Uncertainty principles compared for a linear-plus-quadratic potential in five dimensions

A particle in five dimensions has H = −∇² + V with V = 2r² + r (ħ²/2m = 1). E₀ is its lowest energy. Find which inequalities for the kinetic energy T bound E₀, and how well.

Bounds are rounded outwards (lower ones down, upper ones up). Gaps and percentages come from the rounded numbers as printed.

The ground state has no node, so work among radial states. Here ∇²ψ = ψ″ + 4ψ′/r, with weight r⁴.

The radial field r^q has divergence (q + 4)r^(q − 1), so Cauchy–Schwarz gives 4T⟨r^(2q)⟩ ≥ (q + 4)²⟨r^(q − 1)⟩². The power means ⟨r^k⟩^(1/k) grow with k.

Hardy, q = −1. T ≥ (9/4)⟨1/r²⟩, so H ≥ U = 2r² + r + 9/(4r²), and
  r²(U − 26/5) = 2r⁴ + r³ − 26r²/5 + 9/4 = (r − 1)²(2r² + 5r + 1) + (9/5)(r − 5/6)² ≥ 0
gives E₀ ≥ 26/5 = 5.2.

Coulomb, q = 0. With s = 1/⟨1/r⟩, T ≥ 4/s², while ⟨r²⟩ ≥ s² and ⟨r⟩ ≥ s. So ⟨H⟩ ≥ F = 2s² + s + 4/s², and
  s²(F − 27/4) = 2s⁴ + s³ − 27s²/4 + 4 = (s − 9/8)²(2s² + 11s/2 + 99/32) + 173/2048 ≥ 0
gives E₀ ≥ 27/4 = 6.75.

Intermediate, q = 1/2. With s = ⟨r⟩, ⟨1/√r⟩² ≥ 1/s and T ≥ 81/(16s²), while ⟨r²⟩ ≥ s² and ⟨r⟩ = s. So ⟨H⟩ ≥ F = 2s² + s + 81/(16s²), and
  s²(F − 15/2) = 2s⁴ + s³ − 15s²/2 + 81/16 = s(s − 5/4)²(2s + 6) + (35/8)(s − 15/14)² + 9/224 ≥ 0
gives E₀ ≥ 15/2 = 7.5.

Heisenberg, q = 1. With s = √⟨r²⟩, T ≥ 25/(4s²). But ⟨r⟩ ≤ s points the wrong way for r, so the minimum of 2s² + s + 25/(4s²), about 8.371, is not shown to be a bound. Numerically it lies above E₀.

Upper bound. The mean energy of any trial state is at least E₀. The state ψ = e^(−a²r²/2) has ⟨rⁿ⁺²⟩/⟨rⁿ⟩ = (n + 5)/(2a²) and ⟨r⟩ = 8/(3√π·a), and kinetic energy 5a²/2. So ⟨H⟩ = 5a²/2 + 5/a² + 8/(3√π·a), which has a minimum near a = 1.24, and a = 5/4 gives E₀ ≤ 125/32 + 16/5 + 32/(15√π) < 8.3099.

So 7.5000 ≤ E₀ ≤ 8.3099, a gap of 9.7% of the zero-point energy. Numerically (uncertified) E₀ ≈ 8.30862. On the same scale the lower bounds 5.2000, 6.7500 and 7.5000 miss it by 37%, 19% and 9.7%, and the upper by 0.015%.